# A lower bound from local energies: one C–H σ bond and two empty orbitals of methylsodium with its C–H5 bond stretched to 1.45 Å

Methylsodium (CH₃Na, SMILES [Na]C), with its C–H5 bond stretched from 1.09 to 1.45 Å. Its heavy atoms lie in the xy plane. We keep 2 electrons in 4 atom-centred combinations of RHF/cc-pVDZ orbitals, and freeze the other 18. They are 1 = sp(C→H5), 2 = s(H5), 3 = pz(Na), 4 = p(Na). Only the Coulomb integrals (pp|qq) are kept, and the mean field of the others is included in h.

H = Σ h_pq E_pq + ½ Σ (pq|rs) (E_pq E_rs − δ_qr E_ps), where E_pq = a†_p↑ a_q↑ + a†_p↓ a_q↓. It is defined by these rounded integrals, in units of 10 millihartree, with h_pq = h_qp and (pq|rs) = (qp|rs) = (rs|pq). Any others are zero.
h11 = −69, h22 = −76, h33 = −22, h44 = −23, h12 = −23, h14 = −3, h24 = −3
(11|11) = 70, (11|22) = 40, (11|33) = 15, (11|44) = 15, (22|22) = 72, (22|33) = 13, (22|44) = 14, (33|33) = 17, (33|44) = 15, (44|44) = 17

Proved bounds are rounded outwards, and the gaps between them come from the printed numbers. Means, estimates and other approximate numbers below are rounded one at a time, so a list of them can miss its exact total in the last digit, and one that shows as zero may just be small. The bounds and gains that are used to compare choices come from unrounded coefficients, so a proof with rounded ones can differ from them. Choices that are combined are tuned again together, so their gains do not simply add.

The aim is to bound the lowest energy E with one up and one down electron from below, using only a guess at the sizes of the ground state's amplitudes.

## A trial state

For an upper bound use a Gutzwiller state ψ. Start from the determinant with these molecular orbitals, given as unnormalized combinations of orbitals 1 to 4:
two electrons in (18, 20, 0, 3)
Expand it in occupations of the original orbitals, and multiply each term by g_p for every doubly occupied p, with g = (0.75, 0.7, 1, 0.8).
Let z1 be the number of electrons in orbital 1 minus one, m1 its up electrons minus its down electrons, and so on. Summing exactly over the determinants of ψ gives, after rounding,
⟨z⟩ ≈ (−0.06, 0.03, −1.00, −0.97)
⟨z²⟩ ≈ (0.35, 0.35, 1.00, 0.97)
The off-diagonal elements of h contribute −45.1055 to its energy and the rest of H −94.1245, both rounded up, so E ≤ −139.23.

## One square for each pair of determinants

Choose any positive number u_I for each determinant I. If H connects I and J by the element t, take the vector v = u_J |I⟩ ± u_I |J⟩, with the sign of t. The nonnegative operator |t| v v†/(u_I u_J) has that same element, and has |t| u_J/u_I and |t| u_I/u_J on its diagonal. Subtracting one of these for every such pair leaves a diagonal operator, with the values
e_I = H_II − Σ_J |H_IJ| u_J/u_I, summed over J ≠ I.
So E is at least the lowest of these local energies, which is Barta's inequality. The off-diagonal elements of H are the h_pq, for an electron that moves between p and q. Measure the local energies from −105, the lowest H_II, and write a determinant by what each orbital holds.

Taking every u = 1 gives Gershgorin's bound.

The lowest local energies are those of these determinants, and of any with the same sum:
|↑↓00⟩: 0 − 2·23 − 2·3 = −52
|0200⟩: 25 − 2·23 − 2·3 = −27
|2000⟩: 37 − 2·23 − 2·3 = −15
So E ≥ −105 − 52 = −157. The mean local energy, weighted by u², is about 6.00.
That mean is the energy of u itself when the signs are ignored, so no choice of u can give a bound above it.

## Improving the guess

Raising u for a determinant raises its own local energy and lowers its neighbours'. So u should grow where the local energy is lowest. Take u to be a product of factors g^f, like a Jastrow factor, where each f is a simple function of the occupations. These are the families to try:
- each orbital's charge: z1, z2, z3, z4
- Gutzwiller factors: z1², z2², z3², z4²
- spins across the strong hops: m1 m2
- charges across the strong hops: z1 z2
- both ends of a strong hop charged: z1² z2²
- other pairs of charges: z1 z3, z1 z4, z2 z4, z3 z4
- other coupled spins: m1 m4, m2 m4
A family is promising if it accounts for much of the variation in the local energy. So each round shows the share of its variance, weighted by u², that a least-squares fit gains from the family. But the bound depends only on the lowest local energies, so a family helps only if it tells those determinants from their neighbours. The last column is the lowest local energy with that family added, when all the g are tuned to make it highest (computed, not proved). We take the best by that column, for up to four rounds. After each choice we tune the g with a preference for values near 1, round them, and then adjust them in steps of 0.01 to raise the bound. That preference, as well as the rounding, can leave the bound below the value in the table.

## Round 1

| family | share of the variance | lowest local energy |
| --- | --- | --- |
| each orbital's charge | 89% | −46.8 |
| Gutzwiller factors | 65% | −36.6 |
| spins across the strong hops | 30% | −40.3 |
| charges across the strong hops | 65% | −41.8 |
| both ends of a strong hop charged | 42% | −41.8 |
| other pairs of charges | 69% | −46.8 |
| other coupled spins | 4% | −47.1 |

Take Gutzwiller factors. Tuning, rounding and adjusting the g gives
u = 0.92^(z1²) · 0.84^(z2²) · 4.3^(z4²)

The lowest local energies are those of these determinants, and of any with the same sum, where the ratios are shown rounded:
|↑↓00⟩: 0 − 46·0.7728 − 3·0.2140 − 3·0.1953 ≈ −36.78
|0↑0↓⟩: 20 − 6·3.612 − 23·0.913 − 3·4.674 ≈ −36.69
|↑00↓⟩: 28 − 23·1.095 − 6·3.956 − 3·5.119 ≈ −36.28
So E ≥ −105 − 36.78 = −141.78. The mean local energy, weighted by u², is about −2.70.

## Round 2

| family | share of the variance | lowest local energy |
| --- | --- | --- |
| each orbital's charge | 61% | −34.2 |
| spins across the strong hops | 1% | −36.6 |
| charges across the strong hops | 61% | −36.2 |
| both ends of a strong hop charged | 1% | −36.6 |
| other pairs of charges | 59% | −34.2 |
| other coupled spins | 1% | −36.6 |

Take each orbital's charge. Tuning, rounding and adjusting the g gives
u = 0.87^(z1²) · 0.83^(z2²) · 1.78^(z4²) · 1.39^(z1) · 1.52^(z2) · 0.47^(z4)

The lowest local energies are those of these determinants, and of any with the same sum, where the ratios are shown rounded:
|↑↓00⟩: 0 − 23·0.79 − 23·0.66 − 3·0.17 − 3·0.14 ≈ −34.28
|0200⟩: 25 − 46·1.2664 − 6·0.2093 ≈ −34.51
|↑00↓⟩: 28 − 23·1.146 − 3·6.936 − 3·4.580 − 3·0.524 ≈ −34.48
So E ≥ −105 − 34.52 = −139.52. The mean local energy, weighted by u², is about −20.81.

## Round 3

| family | share of the variance | lowest local energy |
| --- | --- | --- |
| spins across the strong hops | 1% | −34.2 |
| charges across the strong hops | 1% | −34.2 |
| both ends of a strong hop charged | 1% | −34.2 |
| other pairs of charges | 1% | −34.2 |
| other coupled spins | 1% | −34.2 |

None of these beats the previous table's best by more than 2 millihartree, so stop.

## Where the slack is

The bound is about 0.29 below the upper bound. In ψ the squares account for 0.03 of that, and local energies above the lowest for 0.26. A perfect u would give about −139.25 (computed, not proved), which is the lowest energy if every off-diagonal element of H is made negative. That is E itself, to these digits, so the fermions' signs cost nothing here.

## Result

So −139.52 ≤ E ≤ −139.23 is proved for this Hamiltonian. The window is 0.29 wide (about 2.9 millihartree). Diagonalizing in floating point gives E ≈ −139.25, which isn't part of the proof.

# The same method for 8 electrons in 5 orbitals of the molecule CNN=O

The molecule CH₄N₂O (SMILES CNN=O, with its heavy atoms numbered from the left). Its heavy atoms lie in the xy plane. Bond lengths in Å: N2–N3 1.30; N3–O 1.22. We keep 8 electrons in 5 atom-centred combinations of RHF/6-31G* orbitals, and freeze the other 24. They are 1 = s(O), 2 = pz(N3), 3 = pz(O), 4 = pz(N2), 5 = p(O). Only the Coulomb integrals (pp|qq) and the larger exchange integrals (pq|pq) are kept, and the mean field of the others is included in h. Off-diagonal elements of h that are smaller than 30 millihartree are dropped.

H = Σ h_pq E_pq + ½ Σ (pq|rs) (E_pq E_rs − δ_qr E_ps), where E_pq = a†_p↑ a_q↑ + a†_p↓ a_q↓. It is defined by these rounded integrals, in units of 10 millihartree, with h_pq = h_qp and (pq|rs) = (qp|rs) = (rs|pq). Any others are zero.
h11 = −478, h22 = −305, h33 = −435, h44 = −255, h55 = −434, h23 = −16, h24 = −15
(11|11) = 86, (11|22) = 33, (11|33) = 74, (11|44) = 22, (11|55) = 73, (22|22) = 75, (22|33) = 39, (22|44) = 36, (22|55) = 38, (33|33) = 80, (33|44) = 24, (33|55) = 71, (44|44) = 69, (44|55) = 24, (55|55) = 77
(13|13) = 13, (15|15) = 12, (35|35) = 4

The aim is to bound the lowest energy E with four up and four down electrons from below, using only a guess at the sizes of the ground state's amplitudes.

## A trial state

For an upper bound use a Gutzwiller state ψ. Start from the determinant with these molecular orbitals, given as unnormalized combinations of orbitals 1 to 5:
two electrons in each of (1, 0, 0, 0, 0), (0, 2, 5, 0, 0), (0, 3, −1, 10, 0) and (0, 0, 0, 0, 1)
Expand it in occupations of the original orbitals, and multiply each term by g_p for every doubly occupied p, with g = (1, 0.9, 0.4, 0.6, 1).
Summing exactly over the determinants of ψ gives, after rounding,
⟨z⟩ ≈ (1.00, −0.07, 0.36, 0.72, 1.00)
⟨z²⟩ ≈ (1.00, 0.39, 0.42, 0.73, 1.00)
The off-diagonal elements of h contribute −40.728 to its energy and the rest of H −1804.725, both rounded up, so E ≤ −1845.45.

## One square for each pair of determinants

The off-diagonal elements of H are the h_pq, for an electron that moves between p and q, and the exchange integrals (pq|pq), for two opposite spins that change places or a pair that moves. Measure the local energies from −1816, the lowest H_II, and write a determinant by what each orbital holds.

Taking every u = 1 gives Gershgorin's bound.

The lowest local energies are those of these determinants, and of any with the same sum:
|2↑↓22⟩: 0 − 2·16 − 15 = −47
|2↑2↓2⟩: 15 − 2·15 − 16 = −31
|20222⟩: 18 − 2·16 − 2·15 = −44
So E ≥ −1816 − 47 = −1863. The mean local energy, weighted by u², is about 24.56.

## Improving the guess

Take u to be a product of factors g^f, like a Jastrow factor, where each f is a simple function of the occupations. These are the families to try:
- each orbital's charge: z1, z2, z3, z4, z5
- Gutzwiller factors: z1², z2², z3², z4², z5²
- spins across the strong hops: m2 m3, m2 m4
- charges across the strong hops: z2 z3, z2 z4
- both ends of a strong hop charged: z2² z3², z2² z4²
- other pairs of charges: z1 z2, z1 z3, z1 z5, z2 z5, z3 z5
- other coupled spins: m1 m3, m1 m5, m3 m5
The last column is the lowest local energy with that family added, when all the g are tuned to make it highest (computed, not proved).

## Round 1

| family | share of the variance | lowest local energy |
| --- | --- | --- |
| each orbital's charge | 91% | −39.0 |
| Gutzwiller factors | 67% | −37.2 |
| spins across the strong hops | 28% | −42.0 |
| charges across the strong hops | 63% | −41.4 |
| both ends of a strong hop charged | 43% | −46.0 |
| other pairs of charges | 71% | −39.0 |
| other coupled spins | 33% | −47.0 |

Take Gutzwiller factors. Tuning, rounding and adjusting the g gives
u = 0.79^(z2²) · 1.21^(z3²) · 1.76^(z4²)

The lowest local energies are those of these determinants, and of any with the same sum, where the ratios are shown rounded:
|2↑↓22⟩: 0 − 32·0.9559 − 15·0.4489 ≈ −37.32
|2↑2↓2⟩: 15 − 30·1.3904 − 16·0.6529 ≈ −37.16
|20222⟩: 18 − 32·1.0461 − 30·0.7192 ≈ −37.05
So E ≥ −1816 − 37.33 = −1853.33. The mean local energy, weighted by u², is about 25.10.

## Round 2

| family | share of the variance | lowest local energy |
| --- | --- | --- |
| each orbital's charge | 35% | −29.5 |
| spins across the strong hops | 1% | −37.2 |
| charges across the strong hops | 24% | −30.2 |
| both ends of a strong hop charged | 1% | −37.2 |
| other pairs of charges | 25% | −29.5 |
| other coupled spins | 1% | −37.2 |

Take each orbital's charge. Tuning, rounding and adjusting the g gives
u = 0.93^(z2²) · 0.68^(z3²) · 0.75^(z4²) · 1.63^(z1) · 0.48^(z2) · 0.78^(z3) · 1.25^(z4) · 1.27^(z5)

The lowest local energies are those of these determinants, and of any with the same sum, where the ratios are shown rounded:
|2↑↓22⟩: 0 − 16·1.028 − 15·0.476 − 16·0.389 ≈ −29.81
|2↑2↓2⟩: 15 − 15·1.816 − 16·0.842 − 15·0.268 ≈ −29.73
|20222⟩: 18 − 32·0.97309 − 30·0.55054 ≈ −29.66
So E ≥ −1816 − 29.82 = −1845.82. The mean local energy, weighted by u², is about −18.62.

## Round 3

| family | share of the variance | lowest local energy |
| --- | --- | --- |
| spins across the strong hops | 8% | −29.5 |
| charges across the strong hops | 8% | −29.5 |
| both ends of a strong hop charged | 8% | −29.5 |
| other pairs of charges | 8% | −29.5 |
| other coupled spins | 8% | −29.5 |

None of these beats the previous table's best by more than 2 millihartree, so stop.

## Where the slack is

The bound is about 0.37 below the upper bound. In ψ the squares account for 0.20 of that, and local energies above the lowest for 0.17. A perfect u would give about −1845.54 (computed, not proved), which is the lowest energy if every off-diagonal element of H is made negative. The rest of the way to E is the price of ignoring the signs, which can't all be favourable around every loop of moves.

## Result

So −1845.82 ≤ E ≤ −1845.45 is proved for this Hamiltonian. The window is 0.37 wide (about 3.7 millihartree). Diagonalizing in floating point gives E ≈ −1845.53, which isn't part of the proof.

# The same method for one C–N π bond and one C–N σ bond of diaminocarbene with its C–N3 bond stretched to 2.00 Å

Diaminocarbene (CH₄N₂, SMILES N[C]N, with its heavy atoms numbered from the left), with its C–N3 bond stretched from 1.33 to 2.00 Å. Bond lengths in Å: N1–C 1.33. We keep 4 electrons in 4 atom-centred combinations of RHF/6-31G orbitals, and freeze the other 20. They are 1 = p(C→N3), 2 = sp(N3→C), 3 = pz(N1), 4 = pz(C). Only the Coulomb integrals (pp|qq) and the larger exchange integrals (pq|pq) are kept, and the mean field of the others is included in h.

H = Σ h_pq E_pq + ½ Σ (pq|rs) (E_pq E_rs − δ_qr E_ps), where E_pq = a†_p↑ a_q↑ + a†_p↓ a_q↓. It is defined by these rounded integrals, in units of 5 millihartree, with h_pq = h_qp and (pq|rs) = (qp|rs) = (rs|pq). Any others are zero.
h11 = −287, h22 = −327, h33 = −313, h44 = −268, h12 = −48, h34 = −28
(11|11) = 124, (11|22) = 76, (11|33) = 64, (11|44) = 109, (22|22) = 164, (22|33) = 42, (22|44) = 62, (33|33) = 139, (33|44) = 67, (44|44) = 122
(14|14) = 7

The aim is to bound the lowest energy E with two up and two down electrons from below, using only a guess at the sizes of the ground state's amplitudes.

## A trial state

For an upper bound use a Gutzwiller state ψ. Start from the determinant with these molecular orbitals, given as unnormalized combinations of orbitals 1 to 4:
two electrons in each of (3, 5, 0, 0) and (0, 0, 5, 2)
Expand it in occupations of the original orbitals, and multiply each term by g_p for every doubly occupied p, with g = (0.75, 0.75, 0.7, 0.7).
Summing exactly over the determinants of ψ gives, after rounding,
⟨z⟩ ≈ (−0.36, 0.36, 0.58, −0.58)
⟨z²⟩ ≈ (0.47, 0.47, 0.61, 0.61)
The off-diagonal elements of h contribute −130.918 to its energy and the rest of H −791.087, both rounded up, so E ≤ −922.00.

## One square for each pair of determinants

The off-diagonal elements of H are the h_pq, for an electron that moves between p and q, and the exchange integrals (pq|pq), for two opposite spins that change places or a pair that moves. Measure the local energies from −813, the lowest H_II, and write a determinant by what each orbital holds.

Taking every u = 1 gives Gershgorin's bound.

The lowest local energies are those of these determinants, and of any with the same sum:
|↑↓20⟩: 0 − 2·48 − 2·28 = −152
|0220⟩: 4 − 2·48 − 2·28 = −148
|02↑↓⟩: 17 − 2·48 − 2·28 = −135
So E ≥ −813 − 152 = −965. The mean local energy, weighted by u², is about −1.53.

## Improving the guess

Take u to be a product of factors g^f, like a Jastrow factor, where each f is a simple function of the occupations. These are the families to try:
- each orbital's charge: z1, z2, z3, z4
- Gutzwiller factors: z1², z2², z3², z4²
- spins across the strong hops: m1 m2, m3 m4
- charges across the strong hops: z1 z2, z3 z4
- both ends of a strong hop charged: z1² z2², z3² z4²
- other pairs of charges: z1 z3, z1 z4, z2 z3, z2 z4
- other coupled spins: m1 m4
The last column is the lowest local energy with that family added, when all the g are tuned to make it highest (computed, not proved).

## Round 1

| family | share of the variance | lowest local energy |
| --- | --- | --- |
| each orbital's charge | 54% | −130.0 |
| Gutzwiller factors | 19% | −143.9 |
| spins across the strong hops | 21% | −143.9 |
| charges across the strong hops | 9% | −143.9 |
| both ends of a strong hop charged | 2% | −143.9 |
| other pairs of charges | 33% | −152.0 |
| other coupled spins | 3% | −152.0 |

Take each orbital's charge. Tuning, rounding and adjusting the g gives
u = 0.93^(z1) · 1.08^(z2) · 1.31^(z3) · 0.77^(z4)

The lowest local energies are those of these determinants, and of any with the same sum, where the ratios are shown rounded:
|↑↓20⟩: 0 − 48·1.1613 − 48·0.8611 − 56·0.5878 ≈ −129.99
|↑↓↓↑⟩: 31 − 48·1.1613 − 28·1.7013 − 48·0.8611 − 28·0.5878 ≈ −130.17
|↑↓↑↓⟩: 38 − 48·1.1613 − 28·1.7013 − 48·0.8611 − 28·0.5878 − 7·1.0000 ≈ −130.17
So E ≥ −813 − 130.17 = −943.17. The mean local energy, weighted by u², is about −37.66.

## Round 2

| family | share of the variance | lowest local energy |
| --- | --- | --- |
| Gutzwiller factors | 24% | −115.3 |
| spins across the strong hops | 31% | −115.3 |
| charges across the strong hops | 13% | −116.2 |
| both ends of a strong hop charged | 2% | −115.3 |
| other pairs of charges | 44% | −129.3 |
| other coupled spins | 5% | −130.0 |

Take Gutzwiller factors. Tuning, rounding and adjusting the g gives
u = 0.81^(z1) · 1.34^(z2) · 1.48^(z3) · 0.63^(z4) · 0.87^(z1²) · 0.87^(z2²) · 0.84^(z3²) · 0.85^(z4²)

The lowest local energies are those of these determinants, and of any with the same sum, where the ratios are shown rounded:
|↑↓20⟩: 0 − 48·1.2522 − 56·0.5962 − 48·0.4575 ≈ −115.45
|2020⟩: 132 − 96·2.18565 − 56·0.59618 − 7·0.60494 ≈ −115.44
|0202⟩: 157 − 56·3.29020 − 96·0.79862 − 7·1.65306 ≈ −115.49
So E ≥ −813 − 115.5 = −928.5. The mean local energy, weighted by u², is about −58.93.

## Round 3

| family | share of the variance | lowest local energy |
| --- | --- | --- |
| spins across the strong hops | 37% | −115.3 |
| charges across the strong hops | 44% | −114.9 |
| both ends of a strong hop charged | 23% | −115.3 |
| other pairs of charges | 47% | −110.2 |
| other coupled spins | 5% | −115.3 |

Take other pairs of charges. Tuning, rounding and adjusting the g gives
u = 0.82^(z1) · 1.47^(z2) · 1.45^(z3) · 0.57^(z4) · 0.86^(z1²) · 0.86^(z2²) · 0.84^(z3²) · 0.84^(z4²) · 1.13^(z1 z3) · 1.08^(z1 z4) · 1.07^(z2 z3) · 1.13^(z2 z4)

The lowest local energies are those of these determinants, and of any with the same sum, where the ratios are shown rounded:
|↑↓20⟩: 0 − 48·1.200 − 56·0.557 − 48·0.456 ≈ −110.68
|0220⟩: 4 − 96·0.8334 − 56·0.6156 ≈ −110.48
|↑↓↑↓⟩: 38 − 48·1.3259 − 28·1.7949 − 48·0.4126 − 28·0.2774 − 7·1.0000 ≈ −110.47
So E ≥ −813 − 110.68 = −923.68. The mean local energy, weighted by u², is about −64.94.

## Round 4

| family | share of the variance | lowest local energy |
| --- | --- | --- |
| spins across the strong hops | 24% | −110.2 |
| charges across the strong hops | 0% | −110.2 |
| both ends of a strong hop charged | 1% | −110.2 |
| other coupled spins | 7% | −110.2 |

None of these beats the previous table's best by more than 2 millihartree, so stop.

## Where the slack is

The bound is about 1.68 below the upper bound. In ψ the squares account for 1.05 of that, and local energies above the lowest for 0.62. Rounding accounts for the remaining 0.01. A perfect u would give about −922.30 (computed, not proved), which is the lowest energy if every off-diagonal element of H is made negative. That is E itself, to these digits, so the fermions' signs cost nothing here.

## Result

So −923.68 ≤ E ≤ −922.00 is proved for this Hamiltonian. The window is 1.68 wide (about 8.4 millihartree). Diagonalizing in floating point gives E ≈ −922.30, which isn't part of the proof.

# The same method for 8 electrons in 6 orbitals of the guanidinium ion with its C–N4 bond stretched to 2.35 Å

The guanidinium ion (CH₆N₃⁺, SMILES NC(N)=[NH2+], with its heavy atoms numbered from the left), with its C–N4 bond stretched from 1.33 to 2.35 Å. Bond lengths in Å: N1–C, C–N3 1.33. We keep 8 electrons in 6 atom-centred combinations of RHF/cc-pVDZ orbitals, and freeze the other 24. They are 1 = sp(C→N4), 2 = p(N4→C), 3 = px(N1), 4 = px(C), 5 = px(N3), 6 = px(N4). Only the Coulomb integrals (pp|qq) and the larger exchange integrals (pq|pq) are kept, and the mean field of the others is included in h. Off-diagonal elements of h that are smaller than 20 millihartree are dropped.

H = Σ h_pq E_pq + ½ Σ (pq|rs) (E_pq E_rs − δ_qr E_ps), where E_pq = a†_p↑ a_q↑ + a†_p↓ a_q↓. It is defined by these rounded integrals, in units of 5 millihartree, with h_pq = h_qp and (pq|rs) = (qp|rs) = (rs|pq). Any others are zero.
h11 = −606, h22 = −588, h33 = −517, h44 = −577, h55 = −517, h66 = −544, h12 = −29, h34 = −29, h35 = 4, h45 = −29, h46 = −5
(11|11) = 136, (11|22) = 65, (11|33) = 61, (11|44) = 112, (11|55) = 61, (11|66) = 54, (22|22) = 142, (22|33) = 36, (22|44) = 50, (22|55) = 36, (22|66) = 121, (33|33) = 139, (33|44) = 69, (33|55) = 44, (33|66) = 32, (44|44) = 129, (44|55) = 69, (44|66) = 43, (55|55) = 139, (55|66) = 32, (66|66) = 133
(14|14) = 12, (26|26) = 8

The aim is to bound the lowest energy E with four up and four down electrons from below, using only a guess at the sizes of the ground state's amplitudes.

## A trial state

For an upper bound use a Gutzwiller state ψ. Start from the determinant with these molecular orbitals, given as unnormalized combinations of orbitals 1 to 6:
two electrons in each of (5, 4, 0, 0, 0, 0), (0, 0, 50, 16, −3, 0), (0, 0, −3, 16, 50, 0) and (0, 0, −1, 3, −1, 50)
Expand it in occupations of the original orbitals, and multiply each term by g_p for every doubly occupied p, with g = (0.55, 0.55, 0.55, 0.85, 0.55, 0.95).
Summing exactly over the determinants of ψ gives, after rounding,
⟨z⟩ ≈ (0.10, −0.10, 0.63, −0.25, 0.63, 0.99)
⟨z²⟩ ≈ (0.25, 0.25, 0.65, 0.45, 0.65, 0.99)
The off-diagonal elements of h contribute −129.48 to its energy and the rest of H −2689.44, both rounded up, so E ≤ −2818.92.

## One square for each pair of determinants

The off-diagonal elements of H are the h_pq, for an electron that moves between p and q, and the exchange integrals (pq|pq), for two opposite spins that change places or a pair that moves. Measure the local energies from −2722, the lowest H_II, and write a determinant by what each orbital holds.

Taking every u = 1 gives Gershgorin's bound.

The lowest local energies are those of these determinants, and of any with the same sum:
|↑↓2022⟩: 10 − 6·29 − 2·5 = −174
|2↑202↓⟩: 19 − 5·29 − 12 − 8 − 5 = −151
|202022⟩: 37 − 6·29 − 12 − 2·5 − 8 = −167
So E ≥ −2722 − 174 = −2896. The mean local energy, weighted by u², is about −9.20.

## Improving the guess

Take u to be a product of factors g^f, like a Jastrow factor, where each f is a simple function of the occupations. These are the families to try:
- each orbital's charge: z1, z2, z3, z4, z5, z6
- Gutzwiller factors: z1², z2², z3², z4², z5², z6²
- spins across the strong hops: m1 m2, m3 m4, m4 m5
- charges across the strong hops: z1 z2, z3 z4, z4 z5
- both ends of a strong hop charged: z1² z2², z3² z4², z4² z5²
- other pairs of charges: z1 z3, z1 z4, z1 z5, z1 z6, z2 z4, z2 z6
- other coupled spins: m1 m4, m2 m6, m3 m5, m4 m6
The last column is the lowest local energy with that family added, when all the g are tuned to make it highest (computed, not proved).

## Round 1

| family | share of the variance | lowest local energy |
| --- | --- | --- |
| each orbital's charge | 40% | −140.1 |
| Gutzwiller factors | 28% | −141.8 |
| spins across the strong hops | 10% | −158.1 |
| charges across the strong hops | 15% | −148.0 |
| both ends of a strong hop charged | 19% | −154.0 |
| other pairs of charges | 25% | −174.0 |
| other coupled spins | 0% | −170.5 |

Take each orbital's charge. Tuning, rounding and adjusting the g gives
u = 0.8^(z3) · 0.57^(z4) · 0.8^(z5) · 2.73^(z6)

The lowest local energies are those of these determinants, and of any with the same sum, where the ratios are shown rounded:
|↑22↑↓↓⟩: 0 − 58·0.7125 − 29·1.4035 − 33·1.0000 − 5·4.7895 − 5·0.2088 ≈ −140.02
|↑↓2↑↓2⟩: 5 − 62·1.0000 − 58·0.7125 − 29·1.4035 − 5·0.2088 ≈ −140.07
|↑↓2↓↑2⟩: 17 − 74·1.0000 − 58·0.7125 − 29·1.4035 − 5·0.2088 ≈ −140.07
So E ≥ −2722 − 140.08 = −2862.08. The mean local energy, weighted by u², is about −3.12.

## Round 2

| family | share of the variance | lowest local energy |
| --- | --- | --- |
| Gutzwiller factors | 27% | −118.4 |
| spins across the strong hops | 10% | −120.8 |
| charges across the strong hops | 3% | −123.6 |
| both ends of a strong hop charged | 13% | −121.9 |
| other pairs of charges | 15% | −139.5 |
| other coupled spins | 2% | −134.0 |

Take Gutzwiller factors. Tuning, rounding and adjusting the g gives
u = 0.7^(z1) · 0.64^(z2) · 1.43^(z3) · 0.63^(z4) · 1.43^(z5) · 1.77^(z6) · 0.89^(z1²) · 0.92^(z2²) · 0.71^(z3²) · 0.95^(z4²) · 0.71^(z5²) · 0.92^(z6²)

The lowest local energies are those of these determinants, and of any with the same sum, where the ratios are shown rounded:
|↑22↑↓↓⟩: 0 − 29·1.5310 − 29·1.0581 − 29·0.5895 − 5·2.4555 − 29·0.2972 − 4·1.0000 − 5·0.3111 ≈ −118.63
|↑↓2↑↓2⟩: 5 − 29·1.5310 − 29·0.8956 − 29·0.7486 − 29·0.5895 − 29·0.2972 − 4·1.0000 − 5·0.3675 ≈ −118.63
|↑↓2↓↑2⟩: 17 − 29·1.5310 − 29·0.8956 − 29·0.7486 − 29·0.5895 − 16·1.0000 − 29·0.2972 − 5·0.3675 ≈ −118.63
So E ≥ −2722 − 118.64 = −2840.64. The mean local energy, weighted by u², is about −50.08.

## Round 3

| family | share of the variance | lowest local energy |
| --- | --- | --- |
| spins across the strong hops | 20% | −115.8 |
| charges across the strong hops | 31% | −114.3 |
| both ends of a strong hop charged | 6% | −116.5 |
| other pairs of charges | 55% | −102.1 |
| other coupled spins | 4% | −115.8 |

Take other pairs of charges. Tuning, rounding and adjusting the g gives
u = 0.5^(z1) · 1.24^(z2) · 1.11^(z3) · 0.5^(z4) · 1.11^(z5) · 2.72^(z6) · 0.82^(z1²) · 0.72^(z2²) · 0.78^(z3²) · 0.9^(z4²) · 0.78^(z5²) · 1.05^(z6²) · 1.32^(z1 z3) · 1.21^(z1 z4) · 1.32^(z1 z5) · 1.12^(z1 z6) · 1.08^(z2 z4) · 0.52^(z2 z6)

The lowest local energies are those of these determinants, and of any with the same sum, where the ratios are shown rounded:
|↑22↑↓↓⟩: 0 − 29·1.443 − 29·0.606 − 29·0.561 − 5·2.475 − 29·0.342 − 4·1.000 − 5·0.361 ≈ −103.79
|↑↓2↑↓2⟩: 5 − 29·1.5584 − 29·0.6768 − 29·0.5198 − 29·0.5150 − 29·0.3162 − 4·1.0000 − 5·0.1576 ≈ −103.79
|↑↓2↓↑2⟩: 17 − 29·1.5584 − 29·0.6768 − 16·1.0000 − 29·0.5198 − 29·0.5150 − 29·0.3162 − 5·0.1576 ≈ −103.79
So E ≥ −2722 − 103.79 = −2825.79. The mean local energy, weighted by u², is about −63.37.

## Round 4

| family | share of the variance | lowest local energy |
| --- | --- | --- |
| spins across the strong hops | 30% | −102.0 |
| charges across the strong hops | 2% | −102.0 |
| both ends of a strong hop charged | 2% | −102.1 |
| other coupled spins | 7% | −102.0 |

None of these beats the previous table's best by more than 2 millihartree, so stop.

## Where the slack is

The bound is about 6.87 below the upper bound. In ψ the squares account for 4.11 of that, and local energies above the lowest for 2.75. Rounding accounts for the remaining 0.01. A perfect u would give about −2820.16 (computed, not proved), which is the lowest energy if every off-diagonal element of H is made negative. The rest of the way to E is the price of ignoring the signs, which can't all be favourable around every loop of moves.

## Result

So −2825.79 ≤ E ≤ −2818.92 is proved for this Hamiltonian. The window is 6.87 wide (about 34 millihartree). Diagonalizing in floating point gives E ≈ −2820.13, which isn't part of the proof.